The hyperfine ground state of an organic radical with 37 nuclei

A spin 1/2, S₁, has H = Σ A S₁·I (model values, MHz) with 1 × ¹³C (I = 1/2, A = 60), 4 × ²H (I = 1, A = 40), 6 × ²H (I = 1, A = 20), 2 × ¹H (I = 1/2, A = 15), 9 × ²H (I = 1, A = 3), 6 × ²H (I = 1, A = 2), 3 × ¹H (I = 1/2, A = 1) and 6 × ¹H (I = 1/2, A = −50). Bound the lowest energy E₀.

Bounds are rounded outwards (lower ones down, upper ones up), term by term in the sums for δ. Errors come from the printed bounds.

E₀ is at least the sum of the minima of H's parts, and for spins a ≤ b a dot product lies between −a(b+1) and ab. Nucleus by nucleus, E₀ ≥ −60×(1/2)×(1/2 + 1) − 4×40×(1/2)×(1 + 1) − 6×20×(1/2)×(1 + 1) − 2×15×(1/2)×(1/2 + 1) − 9×3×(1/2)×(1 + 1) − 6×2×(1/2)×(1 + 1) − 3×1×(1/2)×(1/2 + 1) − 6×50×(1/2)×(1/2) = −463.75.

Call the groups' total spins S₂ to S₉. A star of bonds has no sign problem, so by Perron–Frobenius the ground state has each at its largest size, K = 1/2 for S₂, 4×1 = 4 for S₃, 6×1 = 6 for S₄, 2×1/2 = 1 for S₅, 9×1 = 9 for S₆, 6×1 = 6 for S₇, 3×1/2 = 3/2 for S₈ and 6×1/2 = 3 for S₉. Lieb–Mattis gives its total spin, S = |1/2 + 4 + 6 + 1 + 9 + 6 + 3/2 − 3 − 1/2| = 49/2. The collinear state gives E₀ ≤ −(1/2)×(60×1/2 + 40×4 + 20×6 + 15×1 + 3×9 + 2×6 + 1×3/2 + 50×3) = −257.75, and group by group E₀ ≥ −60×(1/2)×(1/2 + 1) − 40×(1/2)×(4 + 1) − 20×(1/2)×(6 + 1) − 15×(1/2)×(1 + 1) − 3×(1/2)×(9 + 1) − 2×(1/2)×(6 + 1) − 1×(1/2)×(3/2 + 1) − 50×(1/2)×3 = −328.25.

Slice the couplings into nested layers, each with one coupling to a sum of spins S(…):
  20 S₁·S₂ ≥ −20×(1/2)×(1/2 + 1) = −15
  20 S₁·S(2,3) ≥ −20×(1/2)×(9/2 + 1) = −55
  5 S₁·S(2,3,4) ≥ −5×(1/2)×(21/2 + 1) = −28.75
  12 S₁·S(2,3,4,5) ≥ −12×(1/2)×(23/2 + 1) = −75
  S₁·S(2…6) ≥ −1×(1/2)×(41/2 + 1) = −10.75
  S₁·S(2…7) ≥ −1×(1/2)×(53/2 + 1) = −13.75
  S₁·S(2…8) ≥ −1×(1/2)×(28 + 1) = −14.5
  −50 S₁·S₉ ≥ −50×(1/2)×3 = −75
So E₀ ≥ −287.75.

The negative couplings give at least −75, and the positive ones can be treated better. For spin 1/2 and A > 0 the ground state has every group up and the central spin down, mixed with single flip-flops. Its energy is −ΣAK/2 − δ, where the secular equation reads δ = Σ A²K/(2ΣAK + 2δ − A). Here 2ΣAK = 731 and A²K = 60²×1/2 = 1800, 40²×4 = 6400, 20²×6 = 2400, 15²×1 = 225, 3²×9 = 81, 2²×6 = 24, 1²×3/2 = 1.5. The right side falls with δ, so upper and lower bounds alternate, starting from half the largest A:
  δ ≤ 30 gives δ ≥ 1800/731 + 6400/751 + 2400/771 + 225/776 + 81/788 + 24/789 + 1.5/790 ≥ 2.46 + 8.52 + 3.11 + 0.28 + 0.1 + 0.03 + 0.001 = 14.501
  δ ≥ 14.501 gives δ ≤ 1800/700.002 + 6400/720.002 + 2400/740.002 + 225/745.002 + 81/757.002 + 24/758.002 + 1.5/759.002 ≤ 2.58 + 8.89 + 3.25 + 0.31 + 0.11 + 0.04 + 0.002 = 15.182
  δ ≤ 15.182 gives δ ≥ 1800/701.364 + 6400/721.364 + 2400/741.364 + 225/746.364 + 81/758.364 + 24/759.364 + 1.5/760.364 ≥ 2.566 + 8.872 + 3.237 + 0.301 + 0.106 + 0.031 + 0.001 = 15.114
  δ ≥ 15.114 gives δ ≤ 1800/701.228 + 6400/721.228 + 2400/741.228 + 225/746.228 + 81/758.228 + 24/759.228 + 1.5/760.228 ≤ 2.567 + 8.874 + 3.238 + 0.302 + 0.107 + 0.032 + 0.002 = 15.122
So E₀ ≥ −75 − (731/4 + 15.122) = −272.872.

From above, couple spins of sizes a and b to c (a ⊗ b → c), step by step. In a coupled state Sᵢ acts as gᵢS(X) (projection theorem), with g = 1 at first. Joining X to Y adds the energy G times the product S(X)·S(Y), where G = Σ A gᵢgⱼ over the bonds between them:
  Align S(1,9) to 7/2: g = 1/7 for spin 1/2 and 6/7 for spin 3, inner bonds −50×1.5 = −75.
  Align S(2,3,4,5) to 23/2: g = 1/23 for spin 1/2, 2/23 for spin 1, 8/23 for spin 4 and 12/23 for spin 6.
  Align S(6,7,8) to 33/2: g = 1/11 for spin 3/2, 4/11 for spin 6 and 6/11 for spin 9.
  S(1,9) with S(2,3,4,5), 7/2 ⊗ 23/2 → 8: product (72 − 15.75 − 143.75)/2 = −43.75, G = 60×(1/23)×(1/7) + 40×(1/7)×(8/23) + 20×(1/7)×(12/23) + 15×(2/23)×(1/7) = 650/161, energy −8125/46; g scales by (15.75 − 43.75)/72 = −7/18 and 25/18.
  S(1…5,9) with S(6,7,8), 8 ⊗ 33/2 → 49/2: product (624.75 − 72 − 288.75)/2 = 132, G = 3×(−1/18)×(6/11) + 2×(−1/18)×(4/11) + 1×(−1/18)×(1/11) = −3/22, energy −18.
So E₀ ≤ −75 − 8125/46 − 18 = −12403/46, with S = 49/2.

Diagonalizing 3473 states certifies −272.16 ≤ E₀ ≤ −272.15 MHz. Measured from the upper end, and relative to the 14.4 that it gains below the collinear state, the errors are 1331% for nuclei, 390% for groups, 108% for layers, 5.0% for δ and 17% for the coupled state. At total Sᶻ = 49/2, ⟨Sᶻ⟩ ≈ −0.455 for S₁, 0.476 for S₂, 3.869 for S₃, 5.908 for S₄, 0.990 for S₅, 8.993 for S₆, 5.998 for S₇, 1.500 for S₈ and −2.778 for S₉, which add up to it apart from rounding.